The minimal polynomial of four Pauli strings on two qubits

Each site has a spin ½ with Pauli matrices X, Y, Z, and a string is a product of these. Without writing a matrix, find the lowest eigenvalue E₀ of
  (a) H = 2Z₁ + X₂ − Z₁X₂ − 2X₁Z₂
  (b) H = −Z₁ + X₂ + Z₁X₂ + X₁Z₂
  (c) H = Z₁ − X₂ − Z₁X₂ − X₁Z₂
  (d) H = −2Z₁ − 2X₂ + 2Z₁X₂ + X₁Z₂

(a) In H², only commuting pairs leave cross terms:
  2(2Z₁)(X₂) = 4Z₁X₂
  2(2Z₁)(−Z₁X₂) = −4X₂
  2(X₂)(−Z₁X₂) = −2Z₁
  2(−Z₁X₂)(−2X₁Z₂) = 4Y₁Y₂
Multiplying on,
  H² = 10 + 4Z₁X₂ − 4X₂ − 2Z₁ + 4Y₁Y₂
  H³ = −12 + 28Z₁ + 20X₂ − 28Z₁X₂ − 24X₁Z₂ − 8Y₁Y₂
  H⁴ = 152 + 96Z₁X₂ − 96X₂ − 72Z₁ + 80Y₁Y₂ + 32X₁Z₂

Try H⁴ = a + bH + cH² + dH³. Four of the coefficients require
  X₁Z₂: −2b − 24d = 32
  Y₁Y₂: 4c − 8d = 80
  constant: a + 10c − 12d = 152
  Z₁X₂: −b + 4c − 28d = 96
The only solution is a = −48, b = −16, c = 20, d = 0, and it fits every string. No lower degree works, so the eigenvalues are exactly the roots of x⁴ − 20x² + 16x + 48 = (x² + 2x − 12)(x² − 2x − 4). The factor x² + 2x − 12 first vanishes at −1 − √13 ≈ −4.61 and x² − 2x − 4 first vanishes at 1 − √5 ≈ −1.24. The lowest root is −1 − √13 ≈ −4.6056.

Dividing out that root leaves q(x) = x³ + (−1 − √13)x² + (−6 + 2√13)x − 4 + 4√13, with q(E₀) = −104 − 24√13, and the projector on the lowest level is
  q(H)/q(E₀) = (1/4)[1 − (3√13/13)Z₁ − (3√13/13)X₂ + Z₁X₂ + (2√13/13)X₁Z₂ + (2√13/13)Y₁Y₂].
Its trace is 4·(1/4) = 1, the number of ground states, and each coefficient in the bracket is that string's mean over them. As a check, ⟨H⟩ = 2·(−3√13/13) − 3√13/13 − 1 − 2·(2√13/13) = −1 − √13.

(b) The cross terms are
  2(−Z₁)(X₂) = −2Z₁X₂
  2(−Z₁)(Z₁X₂) = −2X₂
  2(X₂)(Z₁X₂) = 2Z₁
  2(Z₁X₂)(X₁Z₂) = 2Y₁Y₂
Multiplying on,
  H² = 4 − 2Z₁X₂ − 2X₂ + 2Z₁ + 2Y₁Y₂
  H³ = −6 − 8Z₁ + 8X₂ + 10Z₁X₂ + 6X₁Z₂ − 2Y₁Y₂
  H⁴ = 32 − 24Z₁X₂ − 24X₂ + 24Z₁ + 16Y₁Y₂ − 8X₁Z₂

Try H⁴ = a + bH + cH² + dH³. Four of the coefficients require
  X₁Z₂: b + 6d = −8
  Y₁Y₂: 2c − 2d = 16
  constant: a + 4c − 6d = 32
  Z₁X₂: b − 2c + 10d = −24
The only solution is a = 0, b = −8, c = 8, d = 0, which fits every string and gives x⁴ − 8x² + 8x = x(x − 2)(x² + 2x − 4). The lowest root is −1 − √5 ≈ −3.2361.

Now q(x) = x³ + (−1 − √5)x² + (−2 + 2√5)x, with q(E₀) = −40 − 16√5, and
  q(H)/q(E₀) = (1/4)[1 + (2√5/5)Z₁ − (2√5/5)X₂ − Z₁X₂ − (√5/5)X₁Z₂ + (√5/5)Y₁Y₂].
Its trace is 4·(1/4) = 1. As a check, ⟨H⟩ = −2√5/5 − 2√5/5 − 1 − √5/5 = −1 − √5.

(c) The cross terms are
  2(Z₁)(−X₂) = −2Z₁X₂
  2(Z₁)(−Z₁X₂) = −2X₂
  2(−X₂)(−Z₁X₂) = 2Z₁
  2(−Z₁X₂)(−X₁Z₂) = 2Y₁Y₂
Multiplying on,
  H² = 4 − 2Z₁X₂ − 2X₂ + 2Z₁ + 2Y₁Y₂
  H³ = 6 + 8Z₁ − 8X₂ − 10Z₁X₂ − 6X₁Z₂ + 2Y₁Y₂
  H⁴ = 32 − 24Z₁X₂ − 24X₂ + 24Z₁ + 16Y₁Y₂ − 8X₁Z₂

Try H⁴ = a + bH + cH² + dH³. Four of the coefficients require
  X₁Z₂: −b − 6d = −8
  Y₁Y₂: 2c + 2d = 16
  constant: a + 4c + 6d = 32
  Z₁X₂: −b − 2c − 10d = −24
The only solution is a = 0, b = 8, c = 8, d = 0, which fits every string and gives x⁴ − 8x² − 8x = x(x + 2)(x² − 2x − 4). The factor x² − 2x − 4 first vanishes at 1 − √5 ≈ −1.24. The lowest root is −2.

Now q(x) = x³ − 2x² − 4x, with q(E₀) = −8, and
  q(H)/q(E₀) = (1/4)[1 + Z₁X₂ + X₁Z₂ + Y₁Y₂].
Its trace is 4·(1/4) = 1. As a check, ⟨H⟩ = −1 − 1 = −2.

(d) The cross terms are
  2(−2Z₁)(−2X₂) = 8Z₁X₂
  2(−2Z₁)(2Z₁X₂) = −8X₂
  2(−2X₂)(2Z₁X₂) = −8Z₁
  2(2Z₁X₂)(X₁Z₂) = 4Y₁Y₂
Multiplying on,
  H² = 13 + 8Z₁X₂ − 8X₂ − 8Z₁ + 4Y₁Y₂
  H³ = 48 − 58Z₁ − 58X₂ + 62Z₁X₂ + 21X₁Z₂ + 8Y₁Y₂
  H⁴ = 377 + 336Z₁X₂ − 336X₂ − 336Z₁ + 104Y₁Y₂ + 64X₁Z₂

Try H⁴ = a + bH + cH² + dH³. Four of the coefficients require
  X₁Z₂: b + 21d = 64
  Y₁Y₂: 4c + 8d = 104
  constant: a + 13c + 48d = 377
  Z₁X₂: 2b + 8c + 62d = 336
The only solution is a = 39, b = 64, c = 26, d = 0, which fits every string and gives x⁴ − 26x² − 64x − 39 = (x + 1)(x + 3)(x² − 4x − 13). The factor x² − 4x − 13 first vanishes at 2 − √17 ≈ −2.12. The lowest root is −3.

Now q(x) = x³ − 3x² − 17x − 13, with q(E₀) = −16, and
  q(H)/q(E₀) = (1/4)[1 − Z₁X₂ − X₁Z₂ + Y₁Y₂].
Its trace is 4·(1/4) = 1. As a check, ⟨H⟩ = 2·(−1) − 1 = −3.